Entropy of a four-state model with exclusions on the square lattice

Each site of the infinite square lattice is in one of the states a, b, c, d. Nearest neighbours may not form the pairs bd, cc or dd, in either order. All allowed configurations have weight 1. Bound κ = lim Z^(1/N), where Z sums these weights on a rectangle of N sites with free boundaries. The entropy per site is ln κ.

Bounds are rounded outwards (lower ones down, upper ones up), and the gaps between them come from the printed numbers.

Let λₙ and μₙ be the growth factors of Z per row on an open strip and on a cylinder, with rows of n sites. Building Z column by column instead uses a matrix S that is symmetric, because the weights are mirror symmetric. Rayleigh's principle for S, with half of a strip as trial vector, gives κ^(n−m) ≥ λₙ/λₘ for odd m < n, and tr Sⁿ gives κⁿ ≤ μₙ for even n (Calkin–Wilf).

Each growth factor is the top eigenvalue of a transfer matrix T. Rows equivalent under spatial symmetry form one class. Entry (i, j) sums the weights of all rows of class j that can follow one of class i. Rows that are forbidden, or that nothing can follow, are left out.

Strip of 1, on a, b, c, d: T = [1 1 1 1; 1 1 1 0; 1 1 0 1; 1 0 1 0] has the characteristic factor x⁴ − 2x³ − 4x² + x + 1, so λ₁ ≈ 3.1401.
Strip of 2, on aa, ab, ac, ad, bb, bc, cd: T = [1 2 2 2 1 2 2; 1 2 2 1 1 2 1; 1 2 1 2 1 1 1; 1 1 2 1 0 1 1; 1 2 2 0 1 2 0; 1 2 1 1 1 1 1; 1 1 1 1 0 1 1] maps (31, 27, 24, 19, 23, 22, 16) to (270, 235, 208, 163, 200, 189, 139), so 163/19 ≤ λ₂ ≤ 270/31. Numerically, λ₂ ≈ 8.6645. Closing it changes nothing, so μ₂ = λ₂.
Cylinder of 3, on aaa, aab, aac, aad, abb, abc, acd, bbb, bbc: T = [1 3 3 3 3 6 6 1 3; 1 3 3 2 3 6 4 1 3; 1 3 2 3 3 4 4 1 2; 1 2 3 2 1 4 4 0 1; 1 3 3 1 3 6 2 1 3; 1 3 2 2 3 4 3 1 2; 1 2 2 2 1 3 3 0 1; 1 3 3 0 3 6 0 1 3; 1 3 2 1 3 4 2 1 2] maps (38, 35, 31, 24, 32, 29, 20, 29, 27) to (808, 744, 652, 504, 680, 608, 424, 616, 564), so 564/27 ≤ μ₃ ≤ 808/38. Numerically, μ₃ ≈ 21.106.

Each eigenvalue lies between a Rayleigh quotient and the largest ratio (Tv)ᵢ/vᵢ of a positive vector (Collatz–Wielandt), and what follows uses those enclosures unrounded, or the exact values. The table takes the best m, and gives the least gap so far in ln κ over the entropy, Δ ≈ 1.03 per site. The time at n = 5 includes finding μ₅.
n | m | κ ≥ | κ ≤ | gap/Δ | time
2 | 1 | 2.7592 | 2.9436 | 6.3% | <0.01 s
3 | 1 | 2.7754 | – | 5.7% | <0.01 s
4 | 3 | 2.7915 | 2.8015 | 0.35% | 0.01 s
5 | 3 | 2.7917 | – | 0.34% | 0.03 s
6 | 5 | 2.7920 | 2.7933 | 0.045% | 0.1 s
7 | 5 | 2.7920 | – | 0.045% | 0.09 s
8 | 7 | 2.79209 | 2.79229 | 0.0070% | 2 s
9 | 7 | 2.79209 | – | 0.0070% | 2 s

Parity matters here: μ₃^(1/3) = 2.764 is below κ.

Altogether 2.79209 ≤ κ ≤ 2.79229, so 1.026790 ≤ ln κ ≤ 1.026863. With activities exp(∓0.02) for state a, μ₈ gives κ ≤ 2.76791 and κ ≤ 2.81713. By convexity, with κ ≥ 2.79209, its share ρ of the sites obeys 0.434 ≤ ρ ≤ 0.447.